A renormalized lower bound for the spin-1 XXZ chain with a field along z

Each site n ∈ ℤ has a spin Sₙ of length 1 (ħ = 1), and

H = Σₙ [SˣₙSˣₙ₊₁ + SʸₙSʸₙ₊₁ + 0.5 SᶻₙSᶻₙ₊₁ − Sᶻₙ].

Bound the ground-state energy per site, e, by consistent marginals that a matrix-product tensor compresses.

Bounds are rounded outwards (lower ones down, upper ones up). Gaps come from the printed numbers.

Turning every second spin by π about z makes the summand −SˣₙSˣₙ₊₁ − SʸₙSʸₙ₊₁ + 0.5 SᶻₙSᶻₙ₊₁ − Sᶻₙ, and all below is in that frame. Take the matrix-product state with A(+) = [[8, 5], [−5, 1]], A(0) = [[9, −2], [2, 4]] and A(−) = [[4, −4], [4, −3]]. On the entries 11, 12, 22 of a symmetric M, its transfer map M → ΣAMAᵀ is [[161, 12, 45], [−6, −13, 9], [45, −18, 26]], with leading eigenvalue 174.52. Contracting with the left and right fixed points [[0.766, 0.013], [0.013, 0.234]] and [[0.766, −0.013], [−0.013, 0.234]] (shown rounded) gives ⟨SˣₙSˣₙ₊₁⟩ = 0.6891, ⟨SʸₙSʸₙ₊₁⟩ = 0.3174, ⟨SᶻₙSᶻₙ₊₁⟩ = −0.1317 and ⟨Sᶻₙ⟩ = 0.2555, so e ≤ −1.3278. Bond dimension χ = 48 gives e ≤ −1.3483. The best product state found has −1.1667, which puts the correlation energy at about 0.1816. Gaps to −1.3483, in brackets below, are fractions of that.

Minimizing the energy over density matrices of a window whose left and right marginals agree gives e ≥ −1.687 on 2 sites (187%), −1.46201 on 3 (63%), −1.412 on 4 (35%) and −1.386 on 5 (21%), the last in 2 s.

Beyond four sites, keep only ω = (1⊗W⊗1)ρ(1⊗W⊗1)ᵀ, of side 9χ², where W sends the inner spins to the product of their matrices: ++ → [[39, 45], [−45, −24]], +0 → [[82, 4], [−43, 14]], +− → [[52, −47], [−16, 17]], 0+ → [[82, 43], [−4, 14]], 00 → [[77, −26], [26, 12]], 0− → [[28, −30], [24, −20]], −+ → [[52, 16], [47, 17]], −0 → [[28, −24], [30, −20]], −− → [[0, −4], [4, −7]], and so on. If R and L multiply in one more spin's matrix on the right and on the left, the next length's ω′ ⪰ 0 has tr_right ω′ = (1⊗R)ω(1⊗R)ᵀ and tr_left ω′ = (L⊗1)ω(L⊗1)ᵀ. The state is also averaged over the rotation by π about z, which the four-site ρ must respect. The true state meets all these conditions whatever the tensor, so each entry below is a lower bound on e. A column ends when it stalls, closes the gap or grows costly.

sites | side of ρ | the tensor above | a χ = 3 tensor with energy −1.3427
6 | 729 | −1.377 (16%), 0.1 s | −1.373 (14%), 1 s
8 | 6561 | −1.369 (11%), 0.3 s | −1.365 (9.2%), 3 s
12 | 3¹² | −1.366 (9.7%), 0.5 s | −1.3570 (4.8%), 6 s
16 | 3¹⁶ | −1.365 (9.2%), 0.8 s | −1.3552 (3.8%), 16 s
24 | 3²⁴ | −1.365 (9.2%), 1 s | −1.3543 (3.3%), 26 s

Compression leaves a gap of 0.0060 at best in this table, 6.3 times smaller than the 0.0377 of five full sites. A random χ = 2 tensor gives −1.381 (18%) on 12 sites. Altogether −1.3543 ≤ e ≤ −1.3483. The lower bound comes from the table's entry for 24 sites and χ = 3, and the upper from the state with χ = 48, by separate certificates that are not printed.

uncertified mean, in the turned frame | optimum on 24 sites, χ = 3 | a trial state of large χ
SˣₙSˣₙ₊₁ | 0.5230 | 0.5347
SʸₙSʸₙ₊₁ | 0.5053 | 0.4884
SᶻₙSᶻₙ₊₁ | −0.1392 | −0.1318
Sᶻₙ | 0.2564 | 0.2594